Order of two Bloch levels at M in a hexagonal lattice with plane group p6mm

A particle in the infinite continuum has H = −∇² + V, with

V = 0.8 C₁ + 0.4 C₂
C₁ = cos 2x + cos 2y + cos(2x − 2y)
C₂ = cos(3x − 2y) + cos(3x − y) + cos(2x − 3y) + cos(2x + y) + cos(x − 3y) + cos(x + 2y)

The coordinates are the phases bᵢ·r of the cell's reciprocal basis, so ∇² = ∂x² + ∂x∂y + ∂y², with energies in units of ħ²b₁²/2m. Reciprocal vectors G = (h, j) have integer entries, and |G|² = h² + hj + j².

At Bloch vector k = (1/2, 0), sector A is even under (x, y) → (x, x − y), and odd under (−x, −x + y). Sector B is even under (−x, −x + y) and (x, x − y). Bound their lowest levels, E_A and E_B, and Δ = E_B − E_A.

Bounds are rounded outwards (lower ones down, upper ones up), and each term in a sum's upper bound is rounded up. Percentages, and bounds on Δ for this V, come from the printed numbers.

Term by term V ≥ −(0.8×3 + 0.4×6) = −4.8, and subdividing the cell proves V ≥ v = −2.41.

Sector A has symmetrized waves of kinetic energy 0.25, 1.75, 2.25, …, of which nine are needed.

function | kinetic energy t | mean square
f₁ = sin(x/2) | 0.25 | 1/2
f₂ = sin(3x/2) | 2.25 | 1/2
f₃ = sin(3x/2 − 2y) − sin(x/2 − 2y) | 3.25 | 1
f₄ = sin(5x/2 − y) + sin(3x/2 + y) | 4.75 | 1
f₅ = sin(5x/2 − 2y) + sin(x/2 + 2y) | 5.25 | 1
f₆ = sin(5x/2) | 6.25 | 1/2
f₇ = sin(5x/2 − 3y) − sin(x/2 − 3y) | 7.75 | 1
f₈ = sin(7x/2 − 2y) + sin(3x/2 + 2y) | 9.25 | 1
f₉ = sin(7x/2 − y) + sin(5x/2 + y) | 9.75 | 1

C₁f₁ = −(1/2) f₂ − (1/2) f₃ + (1/2) f₅ + (1/2) f₆
C₂f₁ = −(1/2) f₄ − (1/2) f₅ + (1/2) f₇ + (1/2) f₈ + (1/2) f₉
Vf₁ = −0.4 f₂ − 0.4 f₃ − 0.2 f₄ + 0.2 f₅ + 0.4 f₆ + 0.2 f₇ + 0.2 f₈ + 0.2 f₉

So f₁ has energy θ = 0.25, and squared couplings (after normalization) w₂ = 0.4² = 0.16, w₃ = 0.4²×2 = 0.32, w₄ = 0.2²×2 = 0.08, w₅ = 0.2²×2 = 0.08, w₆ = 0.4² = 0.16, w₇ = 0.2²×2 = 0.08, w₈ = 0.2²×2 = 0.08 and w₉ = 0.2²×2 = 0.08. W = V − v is nonnegative with mean 2.41 in f₁, so Cauchy–Schwarz gives W ≥ |Wf₁⟩⟨Wf₁|/⟨f₁, Wf₁⟩ (Aronszajn). This rank-one term lifts the lowest level of −∇² + v from −2.16 to at least E, for any E between that and the next level, −0.66, at which Σ w/(t + v − E) ≤ 2.41²/(E + 2.16) − 2.41. At E = −0.67 the left side is 0.16/0.51 + 0.32/1.51 + 0.08/3.01 + 0.08/3.51 + 0.16/4.51 + 0.08/6.01 + 0.08/7.51 + 0.08/8.01 ≤ 0.314 + 0.212 + 0.027 + 0.023 + 0.036 + 0.014 + 0.011 + 0.010 = 0.647 and the right is at least 1.488, so E_A ≥ −0.67. V averages 0 in f₃, so f₁ + u f₃ has energy (0.25 − 1.6 u + 6.5 u²)/(1 + 2 u²), and u = 0.13 gives E_A ≤ 0.15.

Sector B starts at t = 0.25, 0.75, 1.75, …, of which ten are needed.

function | t | mean square
g₁ = cos(x/2) | 0.25 | 1/2
g₂ = cos(3x/2) | 2.25 | 1/2
g₃ = cos(3x/2 − 2y) + cos(x/2 − 2y) | 3.25 | 1
g₄ = cos(5x/2 − y) + cos(3x/2 + y) | 4.75 | 1
g₅ = cos(5x/2 − 2y) + cos(x/2 + 2y) | 5.25 | 1
g₆ = cos(5x/2) | 6.25 | 1/2
g₇ = cos(3x/2 − 3y) | 6.75 | 1/2
g₈ = cos(5x/2 − 3y) + cos(x/2 − 3y) | 7.75 | 1
g₉ = cos(7x/2 − 2y) + cos(3x/2 + 2y) | 9.25 | 1
g₁₀ = cos(7x/2 − y) + cos(5x/2 + y) | 9.75 | 1

C₁g₁ = (1/2) g₂ + (1/2) g₃ + (1/2) g₅ + (1/2) g₆
C₂g₁ = (1/2) g₄ + (1/2) g₅ + g₇ + (1/2) g₈ + (1/2) g₉ + (1/2) g₁₀
Vg₁ = 0.4 g₂ + 0.4 g₃ + 0.2 g₄ + 0.6 g₅ + 0.4 g₆ + 0.4 g₇ + 0.2 g₈ + 0.2 g₉ + 0.2 g₁₀

Here θ = 0.25, and w₂ = 0.4² = 0.16, w₃ = 0.4²×2 = 0.32, w₄ = 0.2²×2 = 0.08, w₅ = 0.6²×2 = 0.72, w₆ = 0.4² = 0.16, w₇ = 0.4² = 0.16, w₈ = 0.2²×2 = 0.08, w₉ = 0.2²×2 = 0.08 and w₁₀ = 0.2²×2 = 0.08. Now W has mean 2.41, and E = −1.67 lies between −2.16 and −1.66. The sum is 0.16/1.51 + 0.32/2.51 + 0.08/4.01 + 0.72/4.51 + 0.16/5.51 + 0.16/6.01 + 0.08/7.01 + 0.08/8.51 + 0.08/9.01 ≤ 0.106 + 0.128 + 0.020 + 0.160 + 0.030 + 0.027 + 0.012 + 0.010 + 0.009 = 0.502, against 2.41²/0.49 − 2.41 ≥ 9.443, so E_B ≥ −1.67. V averages 0 in g₅, so g₁ + u g₅ has energy (0.25 + 2.4 u + 10.5 u²)/(1 + 2 u²), and u = −0.12 gives E_B ≤ 0.12.

So far −1.82 ≤ Δ ≤ 0.79, which leaves the order open. Now let P project on a sector's n functions of least kinetic energy, listed above or not. Ritz's upper bound ignores the rest. Schur's lower bound keeps the couplings to them, but lowers V to −2.41 among them. Aronszajn's lowers W = V + 2.41 ≥ 0 to WP(PWP)⁻¹PW, and also bounds the second level, which Temple's inequality needs.

sector | n | Ritz (upper) | Schur | Aronszajn | Temple | (upper − best lower)/splitting | time
A | 1 | 0.25 | −0.67 | −0.67 | no bound | 1380% | 3 ms
A | 3 | 0.17 | −0.23 | −0.17 | −1.38 | 510% | 3 ms
A | 7 | 0.035 | −0.036 | −0.030 | −0.477 | 98% | 3 ms
A | 16 | −0.01523 | −0.01608 | −0.01606 | −0.03118 | 1.2% | 3 ms
A | 36 | −0.01599166 | −0.01599207 | −0.01599206 | −0.01600993 | 0.00060% | 5 ms
B | 1 | 0.25 | −1.67 | −1.67 | no bound | 2880% | 3 ms
B | 3 | 0.25 | −0.71 | −0.50 | no bound | 1125% | 3 ms
B | 7 | −0.022 | −0.113 | −0.106 | −1.323 | 126% | 3 ms
B | 16 | −0.0792 | −0.0834 | −0.0833 | −0.2280 | 6.2% | 4 ms
B | 36 | −0.0826441 | −0.0826525 | −0.0826524 | −0.0833459 | 0.012% | 5 ms
B | 80 | −0.08265181 | −0.08265182 | −0.08265182 | −0.08265184 | 1.5×10⁻⁵% | 11 ms

Hence −0.06666016 ≤ Δ ≤ −0.06665975, and B is lower. Among all the levels at this k (uncertified), E_A is band 2 and E_B is band 1.

First-order perturbation theory gives Δ = 0, missing the splitting. Second order gives 0.25 − 0.16/2 − 0.32/3 − 0.08/4.5 − 0.08/5 − 0.16/6 − 0.08/7.5 − 0.08/9 − 0.08/9.5 ≈ −0.0251 for A, which is provably too low, by about 14% of |Δ|. For B it gives 0.25 − 0.16/2 − 0.32/3 − 0.08/4.5 − 0.72/5 − 0.16/6 − 0.16/6.5 − 0.08/7.5 − 0.08/9 − 0.08/9.5 ≈ −0.1777, which is provably too low, by about 143% of |Δ|.

With λV in place of V, the two unrounded second-order sums predict Δ ≈ −0.1526 λ².

λ | predicted | certified Δ
−1 | −0.153 | [−0.569, −0.568]
0.25 | −0.00954 | [−0.00761, −0.00760]
0.5 | −0.0382 | [−0.0248, −0.0247]
1 | −0.153 | [−0.0667, −0.0666]
2 | −0.610 | [−0.104, −0.103]
4 | −2.44 | [0.00621, 0.00622]

By continuity the two levels cross between λ = 2 and 4.